Delsarte–Yudin bounds for 40 particles on the sphere S² with the soft-core repulsion 1/(1 + (r/1.2)³)

N = 40 classical particles lie on the unit sphere in ℝ³, and r is the chord between two. The energy E sums 1/(1 + (r/1.2)³) over all 780 pairs, and E₀ is its minimum. Particles may coincide.

Bounds, including those on the energy's second difference in N, are rounded outwards (lower ones down, upper ones up). Gaps and the slack on the trial come from the printed bounds, and shares of the slack are rounded so that they add up.

Write 1/(1 + (r/1.2)³) as f(t), with t = x·y = 1 − r²/2. The zonal polynomials of S² are P₁ = t, P₂ = (3t² − 1)/2, P₃ = (5t³ − 3t)/2, P₄ = (35t⁴ − 30t² + 3)/8, P₅ = (63t⁵ − 70t³ + 15t)/8, … By the addition theorem, each structure factor S_k = 1 + (1/20) Σ_pairs P_k(t) is a sum of squares. For h = Σ c_k P_k,
E = 800 c₀ − 20 h(1) + Σ_pairs (f − h) + 20 Σ_(k≥1) c_k S_k,
so E₀ ≥ 800 c₀ − 20 h(1) if h ≤ f and c₁, c₂, … ≥ 0. Numerically f = 0.459 + 0.408 P₁ + 0.155 P₂ + 0.0232 P₃ − 0.0139 P₄ − 0.0148 P₅ − 0.00867 P₆ + … The negative P₄ term rules out h = f.

Linear programs find h, and interval arithmetic proves h ≤ f. The dual optimum (uncertified) gives a particle w partners at each contact point t, and its first negative S_k shows the least degree worth trying next.
degree | t (w) with w ≥ 0.01 | f(t) | lower bound | next S_k ≤ −0.002 (k ≤ 30) | seconds
1 | −0.026 (39) | 0.37 | 288.8 | S₂ = −18 | 0.04
2 | −1 (9.7), 0.298 (29.3) | 0.178, 0.509 | 332.90 | S₃ = −20 | 0.06
3 | −1 (6.7), 0 (26.7), 1 (5.7) | 0.178, 0.379, 1 | 339.281 | – | 0.04

The best of 300 descents puts the particles on 6 sites, to within r = 0.02: 4 sites holding 7 and 2 sites holding 6. Pairs of sites lie at t = −0.999 (×2), −0.997 (×1), −0.053 (×1), −0.029 (×4), −0.001 (×2), 0.030 (×4), 0.055 (×1). Its S_k start 0.0028, 0.023, 0.23, 23, 0.15, 4.9. Its verified energy gives 339.281 ≤ E₀ ≤ 339.493. Random positions average 358.37, so the correlation energy (the amount that the upper bound saves) is 18.88. Relative to the correlation energy, the gap is 269% at degree 1, 35% at 2 and 1.1% at 3.

A short certificate is exactly
h = 0.44909 + 0.388 P₁ + 0.1397 P₂ + 0.0232 P₃,
with h ≤ f proved on 23 subintervals. It has h(1) = 0.99999 against f(1) = 1, so E₀ ≥ 339.272. Its slack on the trial is 0.221. From unrounded values, the S_k supply 87.8% of that, including S₁ (9.8%), S₂ (29.5%) and S₃ (48.5%). The table shares out the rest, assigning the trial's pairs to the nearest local minimum of f − h.
t | P₁, P₂, P₃ | f | h | pairs | share of slack
−1 | −1, 1, −1 | 0.17763 | 0.17759 | 133 | 2.7%
0.001 | 0.001, −0.5, −0.001 | 0.37960 | 0.37959 | 533 | 9.0%
1 | 1, 1, 1 | 1.00000 | 0.99999 | 114 | 0.5%

The same h gives E₀ ≥ 0.224545N² − 0.499995N for every N.
N | lower | trial's sites × occupancy | upper
38 | 305.243 | 2×7 + 4×6 | 305.474
39 | 322.033 | 3×7 + 3×6 | 322.263
40 | 339.272 | 4×7 + 2×6 | 339.493
41 | 356.960 | 5×7 + 1×6 | 357.109
42 | 375.097 | 1×8 + 4×7 + 1×6 | 375.402
With the best bounds for 40, this puts E₀(41) − 2E₀(40) + E₀(39) between 0.007 and 0.81.

Must particles come close? If all pairs have r ≥ r₀, h ≤ f is only needed there, and degree 30 gives E ≥ 339.302 for r₀ = 0.02, E ≥ 339.407 for r₀ = 0.05 and E ≥ 339.890 for r₀ = 0.1. The last exceeds the upper bound, so every ground state has a pair with r < 0.1.